An exciton in a polarizable monolayer in a magnetic field

The Rytova–Keldysh attraction with screening length r₀ = 0.5 is v = ∫₀^∞ e^(−t) dt/√(r² + 0.25t²). In excitonic units the relative motion in the continuum plane has H = −½∇² + V, with V = −v + 0.0002r² for equal masses and zero pseudomomentum in a field B = 0.04. Enclose E, the second level with angular momentum m = 0.

Bounds are rounded outwards (lower ones down, upper ones up), and coefficients so as to lower each tangent and raise the parabola. Gaps and percentages come from the printed numbers.

Near 0, v ≈ 2 ln(0.5615/r) + 4r, and far out v ≈ 1/r − 0.25/r³. Since V ≥ −1/r, the Coulomb level with one node, n = 3/2, gives E ≥ −1²/(2·1.5²) = −2/9. V is convex in 1/r, so it lies above its tangent at r = 2.5, −0.0172 − 0.9224/r. Hence E ≥ −0.0172 − 0.9224²/(2·1.5²) ≥ −0.2063. V is concave in r², so it lies below the parabola −0.191 + 0.001242r² that touches at r = 7.8. Its frequency is ω = √0.002484, so E ≤ −0.191 + 3ω ≤ −0.0414.

Some values, each from the unrounded v:
r | r·v | V | tangent | parabola
0.1 | 0.379 | −3.79 | −9.24 | −0.191
0.5 | 0.755 | −1.51 | −1.86 | −0.191
1 | 0.881 | −0.881 | −0.940 | −0.190
2 | 0.955 | −0.477 | −0.478 | −0.186
4 | 0.986 | −0.243 | −0.248 | −0.171
5 | 0.991 | −0.193 | −0.202 | −0.160
7 | 0.995 | −0.132 | −0.149 | −0.130
10 | 0.998 | −0.0798 | −0.109 | −0.0668
20 | 0.999 | 0.0300 | −0.0633 | 0.306

Temple's E ≥ ⟨H⟩ − variance/(ρ − ⟨H⟩) needs a floor ρ under all but two levels of m = 0. The tangent at r = 5.8, with n = 5/2, gives 0.0178 − 1.058²/(2·2.5²) ≥ −0.0718. That is used as ρ.

Lehmann's and Ritz's bounds from (1 + αr)exp(−αr), with a geometric sequence of α chosen afresh in each row. The moments (uncertified) are Ritz's, and the variance is that of the mixture with the highest Temple bound. Gaps are relative to the last ⟨v⟩.
functions | first α | ratio | ⟨r⟩ | ⟨v⟩ | variance | lower | upper | gap/⟨v⟩ | seconds, given the α
2 | 0.39 | 3 | 5.36 | 0.258 | 0.0045 | −0.207 | −0.146 | 0.21 | 0.06
3 | 0.39 | 3 | 5.31 | 0.265 | 0.0012 | −0.164 | −0.147 | 0.059 | 0.03
4 | 0.4 | 3 | 5.19 | 0.272 | 3.7e-4 | −0.1531 | −0.1482 | 0.017 | 0.04
6 | 0.5 | 2 | 4.79 | 0.289 | 7.9e-5 | −0.1511 | −0.1500 | 0.0038 | 0.05
9 | 0.5 | 2 | 4.79 | 0.289 | 3.6e-5 | −0.15046 | −0.15001 | 0.0016 | 0.09
13 | 0.06 | 2 | 4.75 | 0.289 | 8.6e-6 | −0.150195 | −0.150107 | 3.0e-4 | 0.1
18 | 0.1 | 1.5 | 4.74 | 0.290 | 9.5e-7 | −0.150136 | −0.150123 | 4.5e-5 | 0.1

So −0.150136 ≤ E ≤ −0.150123. Half of the variance comes from r < 0.12 with two functions, and from r < 0.0011 with 18. Relative to ⟨v⟩, the earlier lower bounds fall short of the best upper one by 25% (Coulomb) and 19% (tangent).

Some low levels:
m, level | tangent | parabola | lower | upper
0, 1 | −1.012 | −0.407 | −0.76768 | −0.76765
1, 1 | −0.2063 | −0.1183 | −0.19428 | −0.19426
0, 2 | −0.2063 | −0.0414 | −0.15014 | −0.15012
2, 1 | −0.0718 | −0.0414 | −0.06661 | −0.06659
1, 2 | −0.0718 | 0 | −0.05680 | −0.05678
0, 3 | −0.0718 | 0.031 | −0.03966 | −0.03936
So 2p lies at least 0.0441 below 2s.